Bose–Hubbard model on the square tube at filling 3/2

Each site of the infinite square tube (four legs, joined by a ring of rungs at every step) holds any number of bosons, n = b†b. A site has 2 leg bonds and 2 rung bonds.
H = −Σ_leg K_ij − 3 Σ_rung K_ij + Σ u_i, with K_ij = b_i†b_j + h.c. and u = 30n(n − 1).
Bound e, the lowest energy per site at mean density ⟨n⟩ = 3/2.

Bounds and percentage ranges are rounded outwards (lower ends down, upper ends up). Gaps and other percentages come from the printed numbers.

Anderson's bound writes H as a sum of overlapping cluster Hamiltonians h, each at least its lowest level. A chemical potential handles the density: replacing u by v = u − 50n shifts e by −75. Each h conserves N = Σ n, so small N can be diagonalized (levels at or near the minimum are rounded down, to certified floors). For the tail of large N, h is bounded by a sum of one-site floors, since ±K_ij ≤ n_i + n_j.
A leg bond has h = −K₁₂ + (1/8)(v₁ + v₂). On |2, 1⟩, |3, 0⟩ (symmetrized) it is [−53/4, −√3; −√3, 15/4]. For N = 0…4 the lowest levels are 0, −7.25, −13, −13.4247, −11.372. For whole n the floor is 3.75n² − 11n ≥ 8n − 23.25 on each end, so h ≥ 8N − 46.5, which is at least −6.5 from N = 5 on.
A rung bond has 3 times the h of a leg bond.
So e ≥ 75 − 13.4247 − 40.2741 ≥ 21.301.

For the star of bonds around a site, let h be 0.57u − 32.6n at the centre, plus the mean of 0.1u − 5.7n − K over its 2 leg neighbours, plus the mean of 0.33u − 19n − 3K over its 2 rung neighbours. For N = 0…12 the lowest levels are 0, −32.81, −43.185, −52.724, −56.235, −59.224, −61.637, −62.332, −62.345, −61.74, −59.612, −56.576, −52.708. For whole n the floor is 17.1n² − 53.7n ≥ 5n − 49 on the centre, 1.5n² − 4.85n ≥ 5n − 16.05 on each of 2 tips and 4.95n² − 15.95n ≥ 5n − 22.1 on each of 2 tips, so h ≥ 5N − 125.3, which is at least −60.3 from N = 13 on. The stars add up to H with u replaced by u − 57.3n, so e ≥ 85.95 − 62.345 ≥ 23.605.

Trial states bound e from above. The best Gutzwiller product of one-site states that was found has probabilities P(0), P(1), … ≈ 0.005, 0.503, 0.478, 0.014, <0.001, … with |⟨b⟩| = 0.89. From its unrounded amplitudes, on-site energy 31.144 and hopping −6.287 give e ≤ 24.857. Products of clusters of 2 sites, holding 1/2 of the rung bonds, give 24.628. Matrix-product states of bond dimension 2, 4, 8 and 12 give 24.398, 24.254, 24.199 and 24.188.

In the table, a cluster's bonds first have equal weights within a class, each with its share of its ends. Then each u, n and bond gets its own weight. The chemical potential is optimized for every entry. Sectors up to the listed N are certified one by one, on symmetric states, which hold the lowest level by Perron–Frobenius. Gaps from the reweighted bounds to 24.188 are relative to T = 6.90, the size of the hopping energy in the matrix-product state.
clusters | sites | N ≤ | states in the largest sector | e ≥ (equal) | e ≥ (reweighted) | gap | seconds
bonds | 2, 2 | 24 | 13 | 21.301 | 21.301 | 42% | 0.2
4-rings | 4, 4 | 10 | 76 | 23.174 | 23.174 | 15% | 0.2
stars | 5 | 13 | 756 | 23.602 | 23.617 | 8.3% | 0.7
two 4-rings on one bond | 6, 6, 6 | 15 | 7752 | 23.475 | 23.711 | 6.9% | 5
sections 2 sites long | 8 | 19 | 42757 | 23.892 | 23.892 | 4.3% | 7

At the optimum the 8-site cluster has N = 12, and P(n) ≈ 0.006, 0.500, 0.482, 0.012, <0.001, …, against 0.006, 0.501, 0.481, 0.012, <0.001, … in the matrix-product state. Thus 23.892 ≤ e ≤ 24.188, and the Gutzwiller bound is too high by 9.6% to 14% of T.

With the hopping scaled by s, using reweighted stars:
s | e ≥ | Gutzwiller e ≤ | its largest |⟨b⟩|
1/4 | 28.632 | 28.932 | 0.75
1/2 | 27.098 | 27.720 | 0.80
3/4 | 25.421 | 26.360 | 0.85
5/4 | 21.702 | 23.221 | 0.92
3/2 | 19.689 | 21.462 | 0.95
2 | 15.413 | 17.632 | 1.00
As e is concave in s, the true hopping energy at s = 1 is at least (15.413 − 24.188)/1 = −8.775 and at most (24.188 − 28.632)/0.75 < −5.925.